Can H₈⁷⁺ as a piece of the simple cubic lattice hold together at any size?

Nuclei 1–8, each of charge 1, are fixed at (0,1,0), (0,1,1), (1,0,0), (1,1,0), (1,1,1), (1,2,1), (2,1,0) and (2,1,1), in units of a. An electron in ℝ³, at distances r₁, …, r₈ from them, has H = −½Δ − 1/r₁ − … − 1/r₈ in atomic units. Does its ground energy E(a), plus the nuclear repulsion, ever fall below hydrogen's −0.5? If the charges are multiplied by t, below which t* does some size fall under the scaled atom's −0.5t²?

Bounds are rounded outwards (lower ones down, upper ones up), with coefficients of −1/a² rounded up and sizes after "up to" rounded down. The gap comes from the printed bounds.

The point group C₂h makes the sites within {1,2,7,8}, {3,6} and {4,5} equivalent. The repulsion is u/a with u = 9/1 + 10/1.41 + 4/1.73 + 2/2 + 3/2.24, which with exact distances is between 20.7 and 20.8. So H₈⁷⁺ can be bound only where B = a(−0.5 − E) exceeds u.

Large a. For any vector field F, ‖∇ψ + Fψ‖² ≥ 0 shows that E is above the least value of W = potential + ½div F − ½F². Take F radial, of size Z(1 − r²/(0.5a)²), within 0.5a of each nucleus Z, and zero elsewhere. There the other charges Z′, at distances xa, attract by at most Φ/a + Gr/a², with Φ = Σ Z′/x and G = Σ Z′/(x(x − 0.5)). So W ≥ −Z²/2 − Φ/a − Gr/a² + (Z²r²/2 − 2Zr)/(0.5a)². Minimizing over r leaves −Z²/2 − Φ/a − (2 + 0.25G/Z)²/(0.5a²). Outside, W is harmonic, and it jumps up on leaving a sphere, so it is no lower. With exact distances and Φ and G rounded up, E is above the least of these:
site 1: Φ = 2/1 + 2/1.41 + 1/1.73 + 1/2 + 1/2.24 ≈ 4.94 and G = 2/(1×0.5) + 2/(1.41×0.914) + 1/(1.73×1.23) + 1/(2×1.5) + 1/(2.24×1.74) ≈ 6.61, giving −0.5 − 4.94/a − 26.7/a²;
site 3: Φ = 1/1 + 3/1.41 + 2/1.73 + 1/2.24 ≈ 4.73 and G = 1/(1×0.5) + 3/(1.41×0.914) + 2/(1.73×1.23) + 1/(2.24×1.74) ≈ 5.52, giving −0.5 − 4.73/a − 22.9/a²;
site 4: Φ = 4/1 + 3/1.41 ≈ 6.13 and G = 4/(1×0.5) + 3/(1.41×0.914) ≈ 10.33, giving −0.5 − 6.13/a − 42/a².

Small a. E rises with a (Lieb–Simon) from the united atom's −32, so B ≤ u up to a = 20.7/31.5 ≥ 0.65. Birman–Schwinger floors carry that on. They keep 2 shells of Sturmians a site, and overstate the attraction by giving all later shells the next one's strength, 1/3:
E(0.65) ≥ −9.34 covers a ≤ 20.7/8.84, so up to 2.3.
E(2.3) ≥ −5.59 covers a ≤ 20.7/5.09, so up to 4.
From 4 on, the large-a formula gives B ≤ 16.7 ≤ 20.7. So no size of this H₈⁷⁺ is bound. With 1 shell the steps only get to 2.1. It takes 2 steps with 2 shells (30 ms) and 2 steps with 3 shells (40 ms).

Charges times t, at size a/t, have t² times the energy and t³ times the repulsion, so t* = sup B/u. (Below it the cluster beats one atom and bare nuclei, though it may still break up in other ways.) The floors below use 11 shells, or where starred Neumann bracketing with a sphere around each nucleus. Between rows E rises, and a²E lies above its chord, being a minimum of functions linear in a. That gives a ceiling on B throughout the stretch from the row before. The last column, from Gaussians, is uncertified.
a | E ≥ | B ≤ | B ≤, throughout | B ≈
0.5 | −10.89 | 5.20 | 5.45 | 5.19
1 | −6.573 | 6.08 | 6.08 | 6.07
1.5 | −4.762 | 6.40 | 6.40 | 6.39
2 | −3.759 | 6.52 | 6.52 | 6.51
2.5 | −3.122 | 6.56 | 6.56 | 6.54
3 | −2.682 | 6.55 | 6.57 | 6.53
4 | −2.121 | 6.49 | 6.56 | 6.44
5 | −1.789 | 6.45 | 6.50 | 6.33
6 | −1.582 | 6.50 | 6.50 | 6.25
8 | −1.371 | 6.97 | 6.97 | 6.16
10 | −1.291 | 7.91 | 7.91 | 6.14
12 | −1.262* | 9.15 | 9.15 | 6.13
15 | −1.068* | 8.52 | 9.15 | 6.12
Beyond 15, the large-a formula gives B ≤ 8.93. At a = 2.5 a Sturmian trial function has E ≤ −3.111, so B reaches 6.52. The ceiling 9.15 comes from 12 ≤ a ≤ 15, where B is really about 6.12, so most of the slack there is in the floors. So 6.52/20.8 ≤ t* ≤ 9.15/20.7, or t* is in [0.313, 0.443], a gap of 42% of the lower end.